Weighted Anderson clusters for a spin-½ Heisenberg strip with four sites, one pentagon and one pendant spin per cell

Each cell n ∈ ℤ has spins aₙ, bₙ, cₙ and dₙ of length ½ (ħ = 1), and

H = Σₙ [aₙ·bₙ + aₙ·aₙ₊₁ + bₙ·cₙ + bₙ·dₙ + dₙ·bₙ₊₁].

Bound the ground-state energy per cell, e, by sharing each coupling among its copies in a finite cluster, equally and then optimally.

Gaps come from the printed, rounded bounds.

If the translates of K add up to H, then e is at least K's lowest level. All bounds are verified and rounded outwards. On the consecutive sites d₁, a₂, b₂, c₂, d₂, a₃ (written d₁…a₃), equal shares give

K = a₂·b₂ + a₂·a₃ + b₂·c₂ + b₂·d₂ + d₁·b₂.

The sectors of K begin at −1.616 for total spin 0 (5 multiplets), −2.097 for 1 (9), −1.293 for 2 (5) and 1.25 for 3 (1). The lowest is a root of 64λ³ + 144λ² − 20λ − 85. So e ≥ −2.097.

On d₁…b₃, equal shares give

K = (1/2) (a₂·b₂ + a₃·b₃ + d₁·b₂ + d₂·b₃) + a₂·a₃ + b₂·c₂ + b₂·d₂.

The sectors of K begin at −2.1274 for total spin ½ (14 multiplets), −1.853 for 3/2 (14), −0.725 for 5/2 (6) and 1.25 for 7/2 (1). So e ≥ −2.128.

The lowest multiplet has ⟨a₂·b₂⟩ = −0.03 and ⟨a₃·b₃⟩ = −0.09; ⟨d₁·b₂⟩ = −0.24 and ⟨d₂·b₃⟩ = −0.61. To first order, moving part of a positive coupling to a copy with a higher mean raises the level. Optimizing and rounding gives

K = 0.6 a₂·b₂ + 0.4 a₃·b₃ + a₂·a₃ + b₂·c₂ + b₂·d₂ + 0.9 d₁·b₂ + 0.1 d₂·b₃.

The sectors of K begin at −2.0331 for total spin ½, −2.029 for 3/2, −0.979 for 5/2 and 1.25 for 7/2. So e ≥ −2.034. This cluster's −2.033 in the table below uses the shares before rounding.

Matrix-product states of bond dimension χ give e ≤ −1.515 (χ = 2), −1.682 (χ = 4), −1.699 (χ = 8), −1.707 (χ = 16), −1.708 (χ = 32) and −1.709 (χ = 48). For 13 of the 29 clusters tried, picked by their results, the table has the lower bound with equal shares, that level's total spin, and the bound with optimized shares. A gap is the distance to −1.709 as a fraction of |e| ≈ 1.709.

cluster | spins | states | equal shares | total spin | gap | optimized | gap | time
d₁…a₃ | 6 | 64 | −2.097 | 1 | 23% | −2.097 | 23% | 0.01 s
d₁…b₃ | 7 | 128 | −2.128 | ½ | 25% | −2.033 | 19% | 0.05 s
a₁…d₂ | 8 | 256 | −2.116 | 1 | 24% | −2.033 | 19% | 0.06 s
a₁…a₃ | 9 | 512 | −1.925 | 3/2 | 13% | −1.840 | 7.7% | 0.07 s
a₁…b₃ | 10 | 1024 | −1.982 | 1 | 16% | −1.829 | 7.0% | 0.1 s
b₁…c₃ | 10 | 1024 | −2.104 | 1 | 23% | −2.031 | 19% | 0.2 s
c₁…d₃ | 10 | 1024 | −2.023 | degenerate | 18% | −2.012 | 18% | 0.2 s
d₁…a₄ | 10 | 1024 | −1.835 | 2 | 7.4% | −1.803 | 5.5% | 0.2 s
d₁…b₄ | 11 | 2048 | −1.913 | 3/2 | 12% | −1.802 | 5.4% | 0.3 s
a₁…d₃ | 12 | 4096 | −1.874 | 2 | 9.7% | −1.799 | 5.3% | 0.6 s
a₁…a₄ | 13 | 8192 | −1.878 | 3/2 | 9.9% | −1.789 | 4.7% | 0.8 s
d₁…d₄ | 13 | 8192 | −1.829 | 5/2 | 7.0% | −1.791 | 4.8% | 1 s
a₁…b₄ | 14 | 16384 | −1.916 | 1 | 12% | −1.780 | 4.2% | 2 s

So −1.780 ≤ e ≤ −1.709. The lower bound comes from the row a₁…b₄, by a separate certificate that is not printed. Optimized, d₁…a₄ already beats the −1.829 of 13 spins with equal shares. The cluster b₁…c₃, which cuts a₁·b₁, a₁·a₂, d₀·b₁ on the left and a₃·a₄, b₃·d₃ on the right, leaves an optimized gap of 0.322, which is 3.4 times the 0.094 of d₁…a₄, which cuts a₁·a₂, b₁·d₁ on the left and a₄·b₄, a₄·a₅, d₃·b₄ on the right.

On a₁…b₄, the rounded shares below, listed from left to right, prove e ≥ −1.781. This cluster's −1.780 in the table above uses the shares before rounding. At the optimum, some state of the lowest level gives all copies of a term one mean. The means are uncertified.

term | copies' means at equal shares | new shares | common mean at the optimum | trial state
aₙ·bₙ | −0.14, −0.09, −0.07, −0.15 | 0.08, 0.44, 0.41, 0.07 | −0.137 | −0.146
aₙ·aₙ₊₁ | −0.64, −0.27, −0.64 | 0.26, 0.5, 0.24 | −0.467 | −0.412
bₙ·cₙ | −0.57, −0.48, −0.54 | 0.03, 0.51, 0.46 | −0.465 | −0.474
bₙ·dₙ | −0.36, −0.35, −0.20 | 0.09, 0.54, 0.37 | −0.349 | −0.339
dₙ·bₙ₊₁ | −0.33, −0.36, −0.67 | 0.44, 0.52, 0.04 | −0.362 | −0.339

Periodic rings have the uncertified energies per cell −1.5854 for 3 cells (above [−1.780, −1.709]) and −1.7520 for 4 (inside).

With coupling J on dₙ·bₙ₊₁, the cluster d₁…b₃ has these rounded best shares. The upper bounds use χ ≤ 16.

J | equal-share bound | shares of aₙ·bₙ | dₙ·bₙ₊₁ | e ≥ | e ≤
0.25 | −1.859 | 0.66, 0.34 | 0.17, 0.08 | −1.839 | −1.563
0.5 | −1.937 | 0.6, 0.4 | 0.4, 0.1 | −1.883 | −1.584
1.5 | −2.363 | 0.6, 0.4 | 1.4, 0.1 | −2.265 | −1.919
2 | −2.636 | 0.75, 0.25 | 1.75, 0.25 | −2.555 | −2.198